Three proposed lower bounds for three attracting masses, 1, 2 and 2

In the 3D continuum (ħ = 1), three particles with masses 1, 2 and 2 have
H = p₁²/2 + p₂²/4 + p₃²/4 − 3/r₁₂ − 2/r₁₃ − 1/r₂₃.
E is the bottom of the spectrum at zero total momentum, with no exchange symmetry imposed.
Test these claims.
(a) The local energy of exp(−r₁₂ − 2r₁₃/3 − r₂₃/2) is at least its value for a large triangle, where the 1/r terms vanish and no cosine exceeds 1: E ≥ (−3 − 4/3 − 1/2 − 8/3 − 1 − 2/3)/4.
(b) Pair 12 has at least −3, and particle 3, with reduced mass 1.2, is bound best when the pair is one point, so E ≥ −3 − 1.2·3²/2.
(c) Give the pairs 3/5, 3/5 and 4/5 of their own relative kinetic energy, which divides their ground states by those numbers: E ≥ −3/(3/5) − (4/3)/(3/5) − (1/2)/(4/5).

Final and intermediate bounds are rounded outwards (lower ones down, upper ones up), with their coefficients rounded in the safe direction. Gaps come from the printed bounds.

1. A trial state. Any state's mean energy bounds E from above. Put r₁₂ = x + y, r₁₃ = x + z, r₂₃ = y + z, with volume r₁₂r₁₃r₂₃ dx dy dz. For the weight exp(−αx − βy − γz), let Π = αβγ. In units of 1/Π³, the overlap (the integral of 1) is 2(α + β + γ)(αβ + αγ + βγ) − 4Π, and the integral of 1/r₁₂ is 2α²β² + (α + β + γ)Π. By parts, ψ = e^(−F) has ⟨p²⟩ = ⟨∇²F⟩/2. Take ψ = exp(−2r₁₂ − 3r₁₃/2 − 3r₂₃/2).
ψ² has (α, β, γ) = (7, 7, 6), Π = 294 and overlap 2·20·133 − 4·294 = 4144. 1/r₁₂ gives 2·49² + 5880 = 10682, 1/r₁₃ gives 2·42² + 5880 = 9408 and 1/r₂₃ gives 2·42² + 5880 = 9408.
Then p₁² gives 2·10682 + (3/2)·9408 = 35476, p₂² gives 2·10682 + (3/2)·9408 = 35476 and p₃² gives (3/2)·9408 + (3/2)·9408 = 28224. The kinetic energy is (1/2)·35476 + (1/4)·35476 + (1/4)·28224 = 33663 and the net attraction is 3·10682 + 2·9408 + 9408 = 60270.
Multiplying the exponents by λ gives ⟨H⟩ ≤ 8.1234λ² − 14.543λ. At λ ≈ 0.8951, E ≤ −14.543²/(4·8.1234) ≤ −6.508.

2. A bound that holds. Each of these momenta is conjugate to its pair's separation, and is squared using p₁ + p₂ + p₃ = 0:
k₁₂ = 0.55p₁ − 0.45p₂, k₁₂² = 0.55p₁² + 0.45p₂² − 0.2475p₃²
k₁₃ = 0.44p₁ − 0.56p₃, k₁₃² = 0.44p₁² − 0.2464p₂² + 0.56p₃²
k₂₃ = p₂/3 − 2p₃/3, k₂₃² = −2p₁²/9 + p₂²/3 + 2p₃²/3
The kinetic energy is at least 0.636k₁₂² + 0.456k₁₃² + 0.228k₂₃², term by term:
p₁²: 0.55·0.636 + 0.44·0.456 − (2/9)·0.228 ≤ 1/2
p₂²: 0.45·0.636 − 0.2464·0.456 + (1/3)·0.228 ≤ 1/4
p₃²: −0.2475·0.636 + 0.56·0.456 + (2/3)·0.228 ≤ 1/4
As ak² − g/r ≥ −g²/(4a), E ≥ −(9/0.636 + 4/0.456 + 1/0.228)/4 = −6875/1007 ≥ −6.828.

3. The claims.
(a) comes to −2.292 (rounded down), and is false: the trial state lies at least 4.216 below it. Those exponents are half the cusp values, so −3/(2r₁₂) − 1/r₁₃ − 1/(2r₂₃) is left over and the local energy has no lower bound.
(b) comes to −8.4, and is sound. In Jacobi coordinates the kinetic energy has no cross term, and at fixed r₁₂ the outer part can be shared as 2 : 1 between two atoms.
(c) comes to −7.848 (rounded down), and is sound. At zero total momentum the pairs' kinetic energies add up to the total with the weights (mᵢ + mⱼ)/5, which are 3/5, 3/5 and 4/5.

Result: −6.828 ≤ E ≤ −6.508. Relative to the trial state's total binding, 6.508, the gaps are 4.9% (shared kinetic energy), 29.1% (claim (b)) and 20.6% (claim (c)).